Stability against breakup of a biexciton with hole masses 10 and 1 and electron mass 5

Four point charges move in continuous three-dimensional space, with H = Σ pᵢ²/2mᵢ + Σᵢ<ⱼ qᵢqⱼ/rᵢⱼ and ħ = 1. Particles 1 to 4 have charges +1, −1, −1, +1 and masses 10, 5, 5, 1. E is the bottom of the spectrum, at zero total momentum, with identical particles symmetric in space. Labels such as 12 name groups of particles. Is there a bound state, and by how much?

All bounds are rounded outwards (lower ones down, upper ones up), with T and the required −V rounded up. Percentages come from the printed numbers and, except the first trial function's, are rounded down.

By the HVZ theorem the continuum starts at the lowest breakup into two fragments. A trial energy proves binding only against lower bounds on those. A fragment with no attraction counts as 0, and a pair with attraction −g/r and ν = 1/mᵢ + 1/mⱼ has −g²/(2ν). Triples are bounded below by a verified local energy (Barta) or by their pairs. Upper bounds come from Gaussians or from their own breakups. Rounded outwards:
12, 13: g = 1, ν = 0.3, energy [−1.66667, −1.66666]
24, 34: g = 1, ν = 1.2, energy [−0.41667, −0.41666]
123: [−1.75388, −1.74184], at least 4.5% below its pair 12
124, 134: [−1.66922, −1.66666], not shown to be below its pair 12
234: [−0.45247, −0.45077], at least 8.1% below its pair 24

The breakups, up to symmetry, are:
fragments | their charges | energy
12 + 34 | 0, 0 | [−2.08334, −2.08332]
123 + 4 | −1, +1 | [−1.75388, −1.74184]
124 + 3 | +1, −1 | [−1.66922, −1.66666]
234 + 1 | −1, +1 | [−0.45247, −0.45077]
14 + 23 | +2, −2 | 0
The lowest is 12 + 34.

A first trial function is exp(−Σ aᵢⱼrᵢⱼ²), with a₁₂ = a₁₃ = 1.3, a₂₄ = a₃₄ = 0.092 and the rest zero. Its kinetic energy is (3/2)Σaν ≈ (3/2)(2 × 1.3 × 0.3 + 2 × 0.092 × 1.2) ≈ 1.501. Each ⟨1/r⟩ is √(8/(πΩ)), where Ω is the pair's resistance in a network of conductances aᵢⱼ: Ω₁₂ = Ω₁₃ = 0.7438, Ω₁₄ = 5.819, Ω₂₃ = 1.437, Ω₂₄ = Ω₃₄ = 5.794. The potential energy is −2 × 1.850 + 0.6615 + 1.331 − 2 × 0.6630 ≈ −3.034. The total, about −1.533, is 26% short of −2.08334.

Sums of such Gaussians, symmetrized and with every aᵢⱼ locally optimized as a random search adds terms, under a growing cap on their widths, give in ball arithmetic the upper bounds U. Margins are relative, and rounded down.
Gaussians | U | margin below −2.08334 | seconds
1 | −1.812 | −13.1% | 0.03
3 | −2.050 | −1.61% | 0.09
8 | −2.131 | 2.28% | 0.3
20 | −2.15740 | 3.55% | 1.0
60 | −2.16332 | 3.83% | 3.0
200 | −2.16375 | 3.85% | 14

U first passes −2.08334 with eight Gaussians. The system is bound, by at least 0.0804. A separate splitting of H into triples gives E ≥ −2.4251, so the binding energy is at most 0.342.

In the last trial state (⟨1/r⟩ is rounded so as to raise the energy, and ⟨r⟩ is uncertified):
pairs | qᵢqⱼ | ⟨1/r⟩ | ⟨r⟩ | ⟨r⟩ of the pair alone
12, 13 | −1 | 2.2778 | 0.817 | 0.450
14 | +1 | 0.66568 | 2.04 | –
23 | +1 | 1.0552 | 1.28 | –
24, 34 | −1 | 0.74628 | 1.94 | 1.80
Its potential energy is thus V ≤ −4.3272, and its kinetic energy is found to be T ≤ 5.8266/m₁ + 3.0758/m₂ + 3.0758/m₃ + 0.35080/m₄. For other masses the same state, best dilated, gives E ≤ −V²/(4T). That proves binding if it's below each breakup whose fragments don't have opposite charges, since a 1/r tail binds any that do. For example:
change | T | E ≤ | those breakups ≥ | verdict
m₁ × 0.8 | 2.3095 | −2.0269 | −1.9552 (12 + 34) | bound
m₁ × 1.25 | 2.0473 | −2.2865 | −2.2024 (12 + 34) | bound
m₂ × 0.8 | 2.3176 | −2.0198 | −2.0667 (13 + 24) | undecided
m₂ × 1.25 | 2.0408 | −2.2937 | −2.3398 (12 + 34) | undecided
m₄ × 0.8 | 2.2515 | −2.0791 | −2.0115 (12 + 34) | bound
m₄ × 1.25 | 2.0937 | −2.2358 | −2.1667 (12 + 34) | bound
m₂ and m₃ × 0.8 | 2.4714 | −1.8941 | −1.8286 (12 + 34) | bound
m₂ and m₃ × 1.25 | 1.9178 | −2.4409 | −2.3542 (12 + 34) | bound
At the original masses it's enough that −V ≥ 4.2464 > √(4 × 2.1638 × 2.08334). The repulsions add up to at most 1.721 and can only raise thresholds, so they could all be 4.6% stronger.

Suppose that only one level of the trial state's symmetry lay below ρ = −2.08334, which isn't proved. With the state's variance of 0.105 and ρ − U ≥ 0.0804, Temple's inequality would give E ≥ −2.163756 − 0.105/0.0804 ≥ −3.47, no better than −2.4251. A further calculation, which weights the residual by the inverse kinetic energy (Lehmann and Goerisch), would give −2.164626. Without the hypothesis, this shows only that some level lies between that value and ρ.